Carrying a lower bound's operators from one geometry to the next: 5 electrons in 5 orbitals of Mn(CN)(CO)₄⁺ with its C10–O11 bond stretched to 1.35 Å

Mn(CN)(CO)₄⁺, trigonal bipyramidal at the metal, with its C10–O11 bond stretched from 1.15 to 1.35 Å. We keep 5 electrons in 5 localized ROHF/6-31G orbitals of the doublet, and freeze the other 88. Filled in the mean field: 1 = σ(C10–O11), 2 = π(C10–O11). Half filled: 3 = d(Mn). Empty: 4 = πz*(C10–O11), 5 = π*(C10–O11).

Let a_p and b_p remove an up and a down electron from orbital p, and E_pq = a_p†a_q + b_p†b_q. Then H = Σ h_pq E_pq + ½ Σ (pq|rs) (E_pq E_rs − δ_qr E_ps) is defined by these rounded integrals, with h_pq = h_qp and (pq|rs) = (qp|rs) = (rs|pq). Any others are set to zero. That can drop small repulsion integrals, apart from their mean field, which we add to h. With that and the rounding, this H is only a model of the active space. Energies are in millihartree.
h11 = −3560, h22 = −2772, h33 = −1550, h44 = −2371, h55 = −2219, h12 = 3, h13 = 39, h15 = 5, h23 = 28, h25 = 209, h35 = −56
(11|11) = 827, (11|22) = 614, (11|33) = 203, (11|44) = 543, (11|55) = 525, (22|22) = 633, (22|33) = 181, (22|44) = 463, (22|55) = 463, (33|33) = 789, (33|44) = 241, (33|55) = 259, (44|44) = 543, (44|55) = 495, (55|55) = 542
(12|12) = 59, (13|13) = 2, (14|14) = 24, (15|15) = 23, (24|24) = 14, (25|25) = 131, (34|34) = 2, (35|35) = 6, (45|45) = 23
(11|13) = −23, (11|15) = −2, (11|23) = −11, (11|25) = −59, (11|35) = 16, (22|12) = −3, (22|13) = −18, (22|23) = −15, (22|25) = −131, (22|35) = 16, (33|13) = 19, (33|23) = 9, (33|25) = 40, (33|35) = −41, (44|13) = −7, (44|23) = −4, (44|25) = 9, (44|35) = 13, (55|12) = 3, (55|13) = −4, (55|15) = 2, (55|23) = −2, (55|25) = 42, (55|35) = 14
(12|25) = 4, (12|35) = 4, (13|25) = 10, (13|35) = −2, (14|34) = 2, (15|23) = 2, (15|25) = 2, (15|35) = 3, (23|25) = 10, (24|45) = 3, (25|35) = −2

E₀ is the lowest energy of this finite-basis H for 5 electrons with total spin 1/2. ⟨H⟩ is linear in the moments γ_pq = ⟨E_pq⟩ and Γ(pq|rs) = ⟨E_pq E_rs⟩ − δ_qr γ_ps, the spin-free one- and two-electron reduced density matrices (RDMs). As H is real, we can take the state to be real, with γ_pq = γ_qp and Γ(pq|rs) = Γ(rs|pq) = Γ(qp|sr). Minimizing ⟨H⟩ over all values of the moments that meet a chosen set of necessary conditions is a semidefinite program, and gives a lower bound (the variational 2-RDM method, or bootstrap).

Our operators are the excitations E_pq, the triplet excitations M_pq = √6 b_p†a_q, the singlet pairs S_pq = b_q a_p + b_p a_q, the triplet pairs T_pq = √6 a_q a_p, the hole pairs S† and T†, and c_p = √2 a_p and c†. The square roots only clear fractions. Averaging a state over all directions of its spin leaves γ and Γ unchanged, so we always do so, for trial states too. Then γ and Γ determine the averages of our operators' products. Normal ordering gives
⟨S_pq†S_rs⟩ = Γ(pr|qs) + Γ(ps|qr)
For holes, add 2δ_pq w_rs + 2δ_rs w_pq − δ_ps w_rq − δ_rq w_ps to each Γ(pq|rs), where w = δ − γ.

The N-representability conditions that we impose are:
- Sum rules, two for the number of electrons and one for the total spin: Σ γ_pp = 5, Σ_r Γ(pq|rr) = 4γ_pq and Σ Γ(pq|qp) = −4.
- Box bounds: 0 ≤ γ_pp ≤ 2, 0 ≤ Γ(pp|qq) ≤ 4, and any other γ is within ±1 and Γ within ±2.
- ⟨A†A⟩ ≥ 0 for each single operator A above.
- The square O†O has ⟨O†O⟩ ≥ 0 for every real combination O of the operators in a chosen basis, so that their moment matrix ⟨A†B⟩ is positive semidefinite. It has a block for each type of operator, and the constant 1 counts as type E. Complete blocks give the P (S, T), Q (S†, T†) and G (E, M) conditions.

This H is small enough to diagonalize, so we do that first. To make a trial state, we take the main kets of the exact lowest state, and optimize and round their amplitudes. This trial state, which we don't normalize, gives an upper bound. In its kets, pq creates the singlet pair a_p†b_q† + a_q†b_p†, pp creates a_p†b_p†, and a lone p creates a_p†.
ψ = 200|11 22 3⟩ − 34|11 55 3⟩ + 13|11 25 3⟩ + 3|11 33 5⟩ − 3|11 44 3⟩ − 3|22 44 3⟩ − 2|11 33 2⟩ − |22 55 3⟩ + |25 33 1⟩
Its energy is U ≈ −9673.078, and its correlation energy, counted from its first ket, is 23. The orbitals hold 2.00, 1.94, 1.00, 0.00 and 0.06 electrons. By the gap we mean U minus the lower bound, and by a gain or loss a rise or fall of the lower bound. We also solve with complete blocks beforehand, and use that bound and E₀ to judge our progress and decide when to stop.

We start with these operators in the basis:
Complete blocks: E, M
The bound is then −9677.70.

At each step we look for single operators or small groups that would rule out the current minimizer, and shortlist them, mainly by cheap estimates that use ψ. We try each candidate by solving again, and keep the one that raises the bound most per operator. Those that we show or work through are picked afterwards: the winner, and a sample that favours large gains and violations. Choices are made before rounding, and ties or very near ties are broken arbitrarily. Gains, losses and computed bounds follow from the rounded gaps, so a very small gain or loss shows as zero. Moments, matrix entries, weights and other diagnostics are each rounded from unrounded values, so they can disagree in the last digits, or show as zero when small. Numbers are computed in floating point unless they are called proved. Proved bounds are rounded outwards, and the windows between them come from the printed numbers, as do percentages. By the minimizer we mean the optimal moments, taken near their analytic centre if they aren't unique.

In tables, O combines the new operators, and perhaps some already in the basis, so that its square has a negative average at the minimizer.

Steps 1 to 5, showing only what we keep:
step | gap | add | O | ⟨O†O⟩ | in ψ | gain
1 | 4.62 | S33, S55 | S33 + 0.9 S55 | −0.63 | 0.092 | 0.80
2 | 3.82 | S35 | S33 − 0.3 S35 | −0.019 | 0.0006 | 0.51
3 | 3.31 | S44 | S33 + S44 | −0.29 | 0.003 | 0.20
4 | 3.11 | S22 | S44 + S55 + 0.2 S22 | −0.12 | 0.002 | 0.74
5 | 2.365 | S11†, S22†, S55† | S22† + 0.6 S11† + 0.2 S55† | −0.082 | 0.0060 | 1.335

With 8 operators added, the gap is 1.030. We stop here, and accept this gap against the 0.496 that complete blocks would leave. We try removing each operator in turn, and drop E14, E33, E41, E43, M11, M21 and M44, which add little. The gap is then 1.059.

The dual solution is a certificate: it writes ⟨H⟩ as the bound plus nonnegative terms, such as weighted squares. A term's slack is its value in ψ, so the slacks add up to the gap and show where the bound, or ψ, falls short. In a tight certificate, an operator's square can therefore have a large weight only if the operator nearly annihilates ψ. A certificate's split into squares isn't unique, so squares that we quote in different places can come from different splits.

The sum-of-squares certificate for the conditions that we chose, rounded to rational numbers and verified in exact arithmetic, proves E₀ ≥ −9674.138. These are some of its main squares:
weight | operator | slack
397 | E11 + 0.9 E22 + 0.86 E55 − 3.77 + … | 0.07
136 | E25 − 0.24 E22 + 0.17 E52 + 0.36 + … | 0.11
65 | M25 − 0.59 M55 + 0.26 M22 − 0.12 M52 + … | 0.05
31 | S22† + 0.56 S11† + 0.18 S55† | 0.10
The sum E22 + E55 counts the electrons in π(C10–O11) and π*(C10–O11) together, and that number fluctuates much less than its parts: its variance is 0.0013 in ψ, against 0.12 for E22 alone.
To see why E25 and E52 go together, note that E25|11 55 3⟩ = E52|11 22 3⟩. These kets have amplitudes −34 and 200 in ψ, so they cancel in E25 + 0.17 E52. Its square averages to 0.017 in ψ, against 0.072 for E25 alone.
Note that M25|11 55 3⟩ = −M52|11 22 3⟩. These kets have amplitudes −34 and 200 in ψ, so they cancel in M25 − 0.17 M52. Its square averages to 0.0007 in ψ, against 0.17 for M25 alone.

With the trial state, we have proved −9674.138 ≤ E₀ ≤ −9673.077, a window of 1.061, or 4.6% of ψ's correlation energy. Our earlier diagonalization gave E₀ ≈ −9673.176, so the lower bound is off by 0.962 and the upper by 0.099.

The next geometry: 5 electrons in 5 orbitals of Mn(CN)(CO)₄⁺ with its C10–O11 bond stretched to 1.65 Å. The orbitals are now 1 = σ(C10–O11), 2 = p(O11), 3 = d(Mn), 4 = πz*(C10–O11), 5 = p(C10). We number each geometry's orbitals to match the last as well as we can, by their names, integrals and mean-field density, and carry each operator over by those numbers. H now has these integrals:
h11 = −2808, h22 = −2585, h33 = −1525, h44 = −2202, h55 = −2014, h12 = 9, h13 = 41, h15 = 5, h23 = 18, h25 = 147, h35 = −41
(11|11) = 634, (11|22) = 518, (11|33) = 210, (11|44) = 484, (11|55) = 468, (22|22) = 699, (22|33) = 160, (22|44) = 403, (22|55) = 358, (33|33) = 784, (33|44) = 242, (33|55) = 271, (44|44) = 522, (44|55) = 480, (55|55) = 550
(12|12) = 30, (13|13) = 5, (14|14) = 22, (15|15) = 25, (24|24) = 11, (25|25) = 73, (34|34) = 2, (35|35) = 6, (45|45) = 23
(11|12) = −2, (11|13) = −23, (11|23) = −5, (11|25) = −18, (11|35) = 12, (22|12) = −2, (22|13) = −29, (22|15) = −3, (22|23) = −13, (22|25) = −133, (22|35) = 11, (33|13) = 39, (33|15) = −2, (33|23) = 5, (33|25) = 31, (33|35) = −40, (44|12) = −2, (44|13) = −9, (44|25) = 19, (44|35) = 11, (55|12) = −2, (55|13) = −3, (55|15) = 2, (55|23) = 2, (55|25) = 60, (55|35) = 13
(12|15) = 9, (12|23) = −2, (12|35) = 2, (13|25) = 9, (13|35) = −3, (14|34) = 2, (15|35) = 3, (23|25) = 5, (24|45) = 3

As before, we first diagonalize H, solve with complete blocks, and make a trial state:
ψ = 200|11 22 3⟩ − 18|11 55 3⟩ + 11|11 25 3⟩ − 6|22 44 3⟩ − 5|22 55 3⟩ − 3|11 44 3⟩ + 2|11 33 5⟩ − 2|22 35 1⟩ + 2|25 33 1⟩
Its energy is U ≈ −8239.162, and its correlation energy, counted from its first ket, is 8.2. The orbitals hold 2.00, 1.98, 1.00, 0.00 and 0.02 electrons.

With the same 52 operators, the bound is −8242.50 and the gap is 3.34. This is what removing some of them would lose, for the last H and for this one:
operator | loss before | loss now
E23 | 1.732 | 3.84
E31 | 0.246 | 0.78
E32 | 0.143 | 0.32
S55 | 1.515 | 4.09
S11† | 1.035 | 1.15
S55† | 1.474 | 3.59

If a square averages to −v at the minimizer, forcing it up to zero should raise the bound by about kv²/2, where k is its stiffness. A new operator often gains more than that, since it allows other squares too. One extra solve gives the stiffness of every square: 1/k = gᵀ(∇²Φ)⁻¹g, where g is the gradient of that average with respect to the independent moments, and Φ = −μ Σ log det is the interior-point solver's barrier, summed over the blocks and scalar inequalities, at the central path's point with μ = gap/200.

Step 1. The gap is 3.34. We try 26 candidates, and show 9.
Terms with most slack, taking at most one from each block: the square of E22 + 0.67 E11 − 0.64 E25 − 3.25 + … with weight 163 has 1.0; the square of S44 + 0.75 S55 + 0.14 S22 + 0.08 S35 + … with weight 17 has 0.40.
(a) The minimizer has Γ(25|55) = −0.049 (−0.01 in ψ; coefficient 120 in ⟨H⟩, counting every term with this moment), Γ(25|52) = −0.06 (0.00 in ψ; coefficient 73 in ⟨H⟩), Γ(22|55) = 0.12 and Γ(55|55) = 0.015. For O = S55 + 0.9 S25,
⟨O†O⟩ = 2Γ(55|55) + 0.81[Γ(22|55) + Γ(25|52)] + 3.6Γ(25|55) = 0.030 + 0.049 − 0.176 = −0.097, against 0.010 in ψ.
Adding S25 would give the enlarged matrix the lowest eigenvalue −0.077, whose eigenvector's square has stiffness 110, which suggests a gain of 0.33. It gains 0.78.
(b) The minimizer has Γ(24|24) = −0.129 (−0.03 in ψ; coefficient 11 in ⟨H⟩), Γ(11|11) = 1.99, Γ(12|12) = 0.01, Γ(14|14) = −0.105, Γ(15|15) = −0.102, Γ(22|22) = 1.75, Γ(25|25) = −0.159, Γ(44|44) = 0.010 and Γ(45|45) = 0.0118. For O = S44 + 0.9 S55 + 0.16 S22 + 0.1 S11,
⟨O†O⟩ = 2Γ(44|44) + 1.62Γ(55|55) + 0.0512Γ(22|22) + 0.02Γ(11|11) + 3.6Γ(45|45) + 0.64Γ(24|24) + 0.4Γ(14|14) + 0.576Γ(25|25) + 0.36Γ(15|15) + 0.064Γ(12|12) = 0.174 (diagonal) − 0.210 (cross terms) = −0.036, against 0.026 in ψ.
Adding S11 would give eigenvalue −0.021 and stiffness 2800, so we expect 0.62. It gains 0.54.
(c) The minimizer has Γ(22|22) = 1.751 (1.97 in ψ), γ25 = 0.039 (0.10 in ψ; coefficient 294 in ⟨H⟩), γ22 = 1.868, γ55 = 0.12 and Γ(22|25) = 0.102. For O = S22† − 0.8 S25†,
⟨O†O⟩ = [4 − 4γ22 + 2Γ(22|22)] + 0.64[2 − γ22 − γ55 + Γ(22|55) + Γ(25|52)] − 1.6[2Γ(22|25) − 2γ25] = 0.030 + 0.046 − 0.202 = −0.126, against 0.010 in ψ.
Adding S25† would give eigenvalue −0.088 and stiffness 150, so we expect 0.58. It gains 1.27.
Gains from other candidates: E14 → 0.02; M11 → 0.02; M21 → 0.10; M44 → 0.07; T12†, T15† and T23† → 0.09; T15† and T25† → 0.01.
We keep S25†, which puts a singlet pair into p(O11) and p(C10). Since S25† puts an electron into the nearly full p(O11), it nearly annihilates ψ, and its square averages to only 0.013 there. The new certificate has S25† in the square of S22† − 0.51 S25† + 0.06 S55† + …, with weight 63, and its cross terms with S25† supply 136 of the coefficient 294 of γ25 in ⟨H⟩.

With 1 operator added, the gap is 2.074. We stop here, and accept this gap against the 0.775 that complete blocks would leave. We try removing each operator in turn, and drop M45, which adds little. The gap is then 2.108.

The sum-of-squares certificate for the conditions that we chose, rounded to rational numbers and verified in exact arithmetic, proves E₀ ≥ −8241.271. These are some of its main squares:
weight | operator | slack
369 | E11 + 0.97 E22 + 0.89 E55 − 3.92 + … | 0.21
94 | E25 + 0.16 E44 + 0.13 E55 + 0.09 E52 + … | 0.16
80 | S22† − 0.39 S25† + 0.13 S11† + 0.08 S55† | 0.16
67 | M25 − 0.31 M55 + 0.28 M22 + 0.07 M23 + … | 0.04
The sum E22 + E55 counts the electrons in p(O11) and p(C10) together, and that number fluctuates much less than its parts: its variance is 0.0036 in ψ, against 0.039 for E22 alone.

With the trial state, we have proved −8241.271 ≤ E₀ ≤ −8239.161, a window of 2.110, or 26% of ψ's correlation energy. Our earlier diagonalization gave E₀ ≈ −8239.268, so the lower bound is off by 2.003 and the upper by 0.107.

Here is a summary, with the gap that each H has if we give it the final basis, or complete blocks:
C10–O11 in Å | gap at first | added | dropped | kept | gap then | with the final basis | with complete blocks
1.35 | 4.62 | 8 | 7 | 52 | 1.059 | 1.147 | 0.496
1.65 | 3.34 | 1 | 1 | 52 | 2.108 | 2.108 | 0.775